Testing second-order perturbation theory for a quadratic-plus-quartic potential on the line

(a) A particle on the line has H = −d²/dx² + V with V = x⁴/20 + x²/3 (ħ²/2m = 1). E₀ is its lowest energy. Let C be the energy through second order in P = x⁴/20 − 2x²/3. First order is too high and the second-order term is negative, which suggests E₀ ≥ C. Prove or refute this.
(b) As in (a), with V = x⁴/2 + x²/3 and P = x⁴/2 − 2x²/3.
(c) As in (a), with V = x⁴ + x²/3 and P = x⁴ − 2x²/3.

Bounds are rounded outwards (lower ones down, upper ones up), energy variances are rounded up, and in the proof C is rounded towards E₀. Gaps and percentages come from the rounded numbers as printed.

(a) The ground state has no node, so work among even states. By symmetry all formulas are written for x > 0.

Without P the state is φ = e^(−x²/2), at energy 1. Averaging over the normalized φ², ⟨xⁿ⁺²⟩/⟨xⁿ⟩ = (n + 1)/2, so ⟨x²⟩ = 1/2, ⟨x⁴⟩ = 3/4, ⟨x⁶⟩ = 15/8 and ⟨x⁸⟩ = 105/16. Then the first order is ⟨x⁴/20 − 2x²/3⟩ = 3/80 − 1/3 = −71/240. The correction gφ solves −g″ + 2xg′ = −x⁴/20 + 2x²/3 − 71/240, and matching powers gives g = 71x²/480 − x⁴/160. The second order is
  ⟨g(P + 71/240)⟩ = ⟨−x⁸/3200 + 37x⁶/3200 − 11573x⁴/115200 + 5041x²/115200⟩ = −21/10240 + 111/5120 − 11573/153600 + 5041/230400 = −1949/57600
so C = 1 − 71/240 − 1949/57600 = 38611/57600 > 0.6703.

The state ψ = e^(−ax²/2) has ⟨xⁿ⁺²⟩/⟨xⁿ⟩ = (n + 1)/(2a), and kinetic energy a/2. So ⟨H⟩ = a/2 + 3/(80a²) + 1/(6a), which has a minimum near a = 0.733, and a = 3/4 gives E₀ ≤ 3/8 + 1/15 + 2/9 = 239/360 < 0.6639. That is less than C, so the claim is false.

A valid lower bound. For real W(x), integrating ‖ψ′ + Wψ‖² by parts gives H = A†A + U, with A = d/dx + W and U = V + W′ − W² (W(0) = 0 leaves no boundary term). As A†A ≥ 0, E₀ ≥ inf U, and a number lies under U if the difference can be written with no negative term. With W = bx² + ax, U = (1/20 − b²)x⁴ − 2abx³ + (1/3 − a²)x² + 2bx + a, and inf U is largest near a = 0.639 and b = 0.0435. For W = 11x²/250 + 16x/25,
  W′ = 11x/125 + 16/25 and W² = 121x⁴/62500 + 176x³/3125 + 256x²/625
  U = 751x⁴/15625 − 176x³/3125 − 143x²/1875 + 11x/125 + 16/25
  U − 61/96 = (x − 5/4)²(751x²/15625 + 399x/6250 + 7/6000) + (53/7500)(x − 5/8)² ≥ 0
so E₀ ≥ 61/96 > 0.6354.

So 0.6354 ≤ E₀ ≤ 0.6639, a gap of 4.3% of the zero-point energy. Numerically (uncertified) E₀ ≈ 0.66185. On the same scale the lower bound misses it by 4.0%, and the upper by 0.31%. C ≈ 0.67033 lies above the numerical E₀ by 1.3% of that scale.

(b) Without P the state is φ = e^(−x²/2), at energy 1. Averaging over the normalized φ², ⟨xⁿ⁺²⟩/⟨xⁿ⟩ = (n + 1)/2, so ⟨x²⟩ = 1/2, ⟨x⁴⟩ = 3/4, ⟨x⁶⟩ = 15/8 and ⟨x⁸⟩ = 105/16. Then the first order is ⟨x⁴/2 − 2x²/3⟩ = 3/8 − 1/3 = 1/24. The correction gφ solves −g″ + 2xg′ = −x⁴/2 + 2x²/3 + 1/24, and matching powers gives g = −x⁴/16 − x²/48. The second order is
  ⟨g(P − 1/24)⟩ = ⟨−x⁸/32 + x⁶/32 + 19x⁴/1152 + x²/1152⟩ = −105/512 + 15/256 + 19/1536 + 1/2304 = −77/576
so C = 1 + 1/24 − 77/576 = 523/576 < 0.908.

Let E₁ be the next level in this sector. The harmonic potential V₀ = 9x²/4 has levels eₙ = (3/2)(4n + 1). Since
  V − V₀ + 15/8 = x⁴/2 − 23x²/12 + 15/8 = (1/2)(x² − 23/12)² + 11/288 ≥ 0
min–max gives E₁ ≥ 15/2 − 15/8 = 45/8. If E₁ ≥ ρ, then (H − E₀)(H − ρ) ≥ 0, so a state of mean energy η < ρ and variance σ² gives Temple's bounds η − σ²/(ρ − η) ≤ E₀ ≤ η.

For ψ = φ = e^(−5x²/8), (H − 5/4)ψ = (x⁴/2 − 59x²/48)φ. Averaging over the normalized φ², ⟨xⁿ⁺²⟩/⟨xⁿ⟩ = 2(n + 1)/5, so ⟨x²⟩ = 2/5, ⟨x⁴⟩ = 12/25, ⟨x⁶⟩ = 24/25 and ⟨x⁸⟩ = 336/125. Then
  (ψ, (H − 5/4)ψ) = ⟨x⁴/2 − 59x²/48⟩ = 6/25 − 59/120 = −151/600
  ‖(H − 5/4)ψ‖² = ⟨x⁸/4 − 59x⁶/48 + 3481x⁴/2304⟩ = 84/125 − 59/50 + 3481/4800 = 5213/24000
so η = 5/4 − 151/600 = 599/600 and σ² = 5213/24000 − (151/600)² < 0.154. Thus E₀ ≥ 599/600 − 0.154/(45/8 − 599/600) > 0.965. That exceeds C, so the claim is true here.

So 0.965 ≤ E₀ ≤ 0.999, a gap of 3.4% of the zero-point energy. Numerically (uncertified) E₀ ≈ 0.9865. On the same scale the lower bound misses it by 2.2%, and the upper by 1.3%. C ≈ 0.9080 lies below the numerical E₀ by 8.0% of that scale.

(c) Without P the state is φ = e^(−x²/2), at energy 1. Averaging over the normalized φ², ⟨xⁿ⁺²⟩/⟨xⁿ⟩ = (n + 1)/2, so ⟨x²⟩ = 1/2, ⟨x⁴⟩ = 3/4, ⟨x⁶⟩ = 15/8 and ⟨x⁸⟩ = 105/16. Then the first order is ⟨x⁴ − 2x²/3⟩ = 3/4 − 1/3 = 5/12. The correction gφ solves −g″ + 2xg′ = −x⁴ + 2x²/3 + 5/12, and matching powers gives g = −x⁴/8 − 5x²/24. The second order is
  ⟨g(P − 5/12)⟩ = ⟨−x⁸/8 − x⁶/8 + 55x⁴/288 + 25x²/288⟩ = −105/128 − 15/64 + 55/384 + 25/576 = −125/144
so C = 1 + 5/12 − 125/144 = 79/144 < 0.5487.

For real W(x), integrating ‖ψ′ + Wψ‖² by parts gives H = A†A + U, with A = d/dx + W and U = V + W′ − W² (W(0) = 0 leaves no boundary term). As A†A ≥ 0, E₀ ≥ inf U, and a number lies under U if the difference can be written with no negative term. With W = ax, U = x⁴ + (1/3 − a²)x² + a, and inf U is largest near a = 1.11. For W = x,
  W′ = 1 and W² = x²
  U = x⁴ − 2x²/3 + 1
  U − 8/9 = x⁴ − 2x²/3 + 1/9 = (x² − 1/3)² ≥ 0
so E₀ ≥ 8/9 > 0.8888. That exceeds C, so the claim is true here.

Upper bound. The mean energy of any trial state is at least E₀. The state ψ = e^(−ax²/2) has ⟨xⁿ⁺²⟩/⟨xⁿ⟩ = (n + 1)/(2a), and kinetic energy a/2. So ⟨H⟩ = a/2 + 3/(4a²) + 1/(6a), which has a minimum near a = 1.52, and a = 3/2 gives E₀ ≤ 3/4 + 1/3 + 1/9 = 43/36 < 1.1945.

A more flexible state does better. Take ψ = (1 + 2x²/3)φ with φ = e^(−7x²/6), so that ψ′/φ = −14x³/9 − x. Averaging over the normalized φ², ⟨xⁿ⁺²⟩/⟨xⁿ⟩ = 3(n + 1)/14, so ⟨x²⟩ = 3/14, ⟨x⁴⟩ = 27/196, ⟨x⁶⟩ = 405/2744 and ⟨x⁸⟩ = 1215/5488. Then
  norm = ⟨4x⁴/9 + 4x²/3 + 1⟩ = 3/49 + 2/7 + 1 = 66/49
  kinetic = ⟨196x⁶/81 + 28x⁴/9 + x²⟩ = 5/14 + 3/7 + 3/14 = 1
  potential = ⟨4x⁸/9 + 40x⁶/27 + 13x⁴/9 + x²/3⟩ = 135/1372 + 75/343 + 39/196 + 1/14 = 403/686
and E₀ ≤ (1 + 403/686)/(66/49) = 33/28 < 1.1786.

So 0.8888 ≤ E₀ ≤ 1.1786, a gap of 25% of the zero-point energy. Numerically (uncertified) E₀ ≈ 1.17738. On the same scale the lower bound misses it by 25%, and the upper bounds 1.1945 and 1.1786 by 1.5% and 0.10%. C ≈ 0.54861 lies below the numerical E₀ by 53% of that scale.